Bottom of the lowest band, from local energies, in a rectangular lattice with plane group pg

A particle in the infinite continuum has H = −∇² + V, where

V = C₁ − 1.5 C₂ − C₃
C₁ = cos x
C₂ = sin x sin y
C₃ = sin 2x cos y

The coordinates are the phases bᵢ·r of the cell's reciprocal basis, so ∇² = ∂x² + 1.5∂y², with energies in units of ħ²b₁²/2m. Reciprocal vectors G = (h, j) have integer entries, and |G|² = h² + 1.5j². Bound the least energy E₀, which is measured from V's mean.

Bounds are rounded outwards (lower ones down, upper ones up). Percentages come from the printed numbers.

Term by term V ≥ −(1×1 + 1.5×1 + 1×1) = −3.5, and subdividing the cell proves V ≥ v = −2.17. To improve on E₀ ≥ −2.17, write H = (∇ + ∇S)†·(∇ + ∇S) + ε, with S real and periodic. Here ε = V + ∇²S − |∇S|² is the local energy of exp(−S). The first term is nonnegative and annihilates exp(−S), so min ε ≤ E₀ ≤ max ε (Barta).

Build S from C₁, C₂ and C₃. Each symmetrized wave C below has −∇²C = tC, so its coefficient in ∇Cᵢ·∇Cⱼ is that in CᵢCⱼ times (tᵢ + tⱼ − t)/2.

wave | t | size at most
C₁ | 1 | 1
C₂ | 2.5 | 1
C₃ | 5.5 | 1
C₄ = sin x cos y | 2.5 | 1
C₅ = cos 2x | 4 | 1
C₆ = sin 2x sin y | 5.5 | 1
C₇ = cos 2y | 6 | 1
C₈ = cos x sin 2y | 7 | 1
C₉ = cos 2x cos 2y | 10 | 1
C₁₀ = sin 3x cos y | 10.5 | 1
C₁₁ = cos 3x sin 2y | 15 | 1
C₁₂ = cos 4x | 16 | 1
C₁₃ = cos 4x cos 2y | 22 | 1

C₁² = 1/2 + (1/2) C₅, so |∇C₁|² = 1/2 − (1/2) C₅
C₁C₂ = (1/2) C₆, so ∇C₁·∇C₂ = −(1/2) C₆
C₁C₃ = (1/2) C₄ + (1/2) C₁₀, so ∇C₁·∇C₃ = C₄ − C₁₀
C₂² = 1/4 − (1/4) C₅ − (1/4) C₇ + (1/4) C₉, so |∇C₂|² = 5/8 − (1/8) C₅ + (1/8) C₇ − (5/8) C₉
C₂C₃ = (1/4) C₈ − (1/4) C₁₁, so ∇C₂·∇C₃ = (1/8) C₈ + (7/8) C₁₁
C₃² = 1/4 + (1/4) C₇ − (1/4) C₁₂ − (1/4) C₁₃, so |∇C₃|² = 11/8 + (5/8) C₇ + (5/8) C₁₂ + (11/8) C₁₃

For S = s₁C₁ + s₂C₂ + s₃C₃, ε has mean −0.5 s₁² − 0.625 s₂² − 1.375 s₃², and its terms include C₁ times 1 − s₁, C₂ times −1.5 − 2.5 s₂ and C₃ times −1 − 5.5 s₃.

The coefficients 1, −0.6 and −2/11 would make ∇²S cancel V. Tuned for a term-by-term estimate, S = −0.6 C₂ − 0.18 C₃ gives
ε = −0.26955 + C₁ − 0.01 C₃ + 0.045 C₅ − 0.06525 C₇ − 0.027 C₈ + 0.225 C₉ − 0.189 C₁₁ − 0.02025 C₁₂ − 0.04455 C₁₃.
The waves add up to at most 1.6261 in size, so E₀ ≥ −1.896.

Tuned for the true minimum, S = 0.37 C₁ − 0.39 C₂ − 0.16 C₃ gives
ε = −0.1987125 + 0.63 C₁ − 0.525 C₂ − 0.12 C₃ + 0.1184 C₄ + 0.0874625 C₅ − 0.1443 C₆ − 0.0350125 C₇ − 0.0156 C₈ + 0.0950625 C₉ − 0.1184 C₁₀ − 0.1092 C₁₁ − 0.016 C₁₂ − 0.0352 C₁₃.
Subdivision proves −0.898 ≤ ε ≤ 0.84 everywhere.

Since min ε is concave in S, it can be maximized numerically, and then proved by subdivision. The listed waves join S in order of their terms' sizes in the last ε above. The shortfall is measured from the upper end of −0.5872 ≤ E₀ ≤ −0.5871, which Ritz's method and a Schur complement give in 427 fully symmetric functions (the ground state is positive, so it has that symmetry).

waves in S | rounded coefficients of C₁, C₂, C₃ | E₀ ≥ | relative shortfall | time
C₁, C₂ and C₃ | 0.37, −0.39, −0.16 | −0.898 | 53% | 30 ms
+ C₄, C₆ | 0.50, −0.42, −0.12 | −0.794 | 35% | 45 ms
+ C₉, C₁₀, C₁₁ | 0.52, −0.48, −0.16 | −0.713 | 21% | 50 ms
+ C₅, C₇, C₈, C₁₂, C₁₃ | 0.64, −0.50, −0.15 | −0.654 | 11% | 0.1 s
+ 13 more from the previous row's ε | 0.69, −0.49, −0.16 | −0.621 | 5.8% | 0.2 s

Second-order perturbation theory gives −1²×(1/2)/1 − 1.5²×(1/4)/2.5 − 1²×(1/4)/5.5 ≈ −0.7705, which is provably too low, by about 31% of |E₀|.

Scale V by λ, and compare the first row's bound and relative shortfall with those of the Schur complement on the 7 functions of least t, which lowers λV among the rest to a floor proved afresh for each λ. Barta's bounds use the unrounded coefficients.

λ | E₀ at most | floor of λV | rounded coefficients in S | Barta | Schur
0.25 | −0.0468657 | −0.542 | 0.17, −0.13, −0.046 | −0.1069 (128%) | −0.0468692 (0.0075%)
1 | −0.5871 | −2.17 | 0.37, −0.39, −0.16 | −0.898 (53%) | −0.5894 (0.39%)
4 | −4.50 | −8.67 | 0.68, −0.88, −0.49 | −5.46 (21%) | −5.18 (15%)
16 | −25.3 | −34.7 | 1.3, −1.9, −1.2 | −27.4 (8.3%) | −35.8 (42%)

Barta's bound is the higher only at λ = 16.